Proving the ground-state spin of a seven-site cluster with 11 bonds as a hopping varies

The seven sites have one orbital each, and the 11 bonds are 1–2–3–4, 6–7, 1–4, 1–5, 2–4, 2–5, 3–5, 3–6 and 3–7. The Hamiltonian is H = −Σ tᵢⱼhᵢⱼ + U Σ nᵢ↑nᵢ↓, where hᵢⱼ = Σσ (c†ᵢσ cⱼσ + h.c.) hops along a bond. The hopping tᵢⱼ is −0.5 on 1–4 and 1–5, and −1 on the other bonds, with U = 4.

Let H(λ) be this Hamiltonian with the hopping on 2–3 multiplied by λ. E(S) is the finite model's lowest energy with eight electrons and total spin S. Which spin is lowest at each point of 1 ≤ λ ≤ 2.4?

Lower bounds are rounded down, intervals where the spin is proved are rounded inwards, and those that contain a crossing outwards. Percentages come from the printed intervals.

Values on a grid prove nothing in between, but each E is a minimum of functions linear in λ, and so is concave. It therefore lies above the chord through any two lower bounds, between their points, and below the straight line ⟨H(λ)⟩ of any one trial state, whose slope is that state's hopping energy on the scaled bonds per unit λ. The lower bounds below come from verified Cholesky factorizations (the numbers of multiplets are 490 for S = 0 and 588 for S = 1; 0.9 s in all), and the lines from the lowest state at each point, rounded upwards.

λ | E(0) ≥ | line above E(0) | E(1) ≥ | line above E(1) | other spins ≥
1 | −2.0478 | −1.1337 − 0.9139λ | −2.1010 | −1.3154 − 0.7854λ | −0.8004
1.5 | −2.5414 | −0.9561 − 1.0567λ | −2.5453 | −1.0707 − 0.983λ | −1.3389
1.6 | −2.6484 | −0.9161 − 1.0826λ | −2.6453 | −1.0186 − 1.0166λ | −1.4541
1.8 | −2.8699 | −0.8325 − 1.1318λ | −2.8550 | −0.9123 − 1.0792λ | −1.6911
2.4 | −3.5892 | −0.5606 − 1.2618λ | −3.5521 | −0.5813 − 1.2377λ | −2.4505

The lines above E(0) from λ = 1.8 and 2.4 meet at λ ≈ 2.0915, at a height of −3.1997. The nearest rival chord, under E(1), is at −3.1937 there and clears both ends too, so S = 0 on that whole interval. Between λ = 1.5 and 1.6, the chord under E(0) minus the line −1.0707 − 0.983λ above E(1) goes from 0.0038 to −0.0049, which gives S = 1 from 1.5 up to 1.543. Between λ = 1.6 and 1.5, the chord under E(1) minus the line −0.9161 − 1.0826λ above E(0) goes from 0.00296 to −0.0053, which gives S = 0 from 1.6 down to 1.565. The points were chosen one at a time, each near the middle of a long stretch that was still open. Using every interval's chords and the lines from its two ends, they decide this much:

point added | proved | share of the range left open
1 and 2.4 | S = 1 on (1, 1.16); S = 0 on (2.24, 2.4) | 77%
1.5 | S = 1 on (1, 1.52); S = 0 on (2.15, 2.4) | 45%
1.8 | S = 1 on (1, 1.53); S = 0 on (1.66, 2.4) | 9.3%
1.6 | S = 1 on (1, 1.543); S = 0 on (1.565, 2.4) | 1.6%

The triplet and the singlet cross somewhere in 1.543 ≤ λ ≤ 1.565. At λ = 1.6 their lines' slopes are −1.0166 and −1.0826, so raising λ favours the singlet.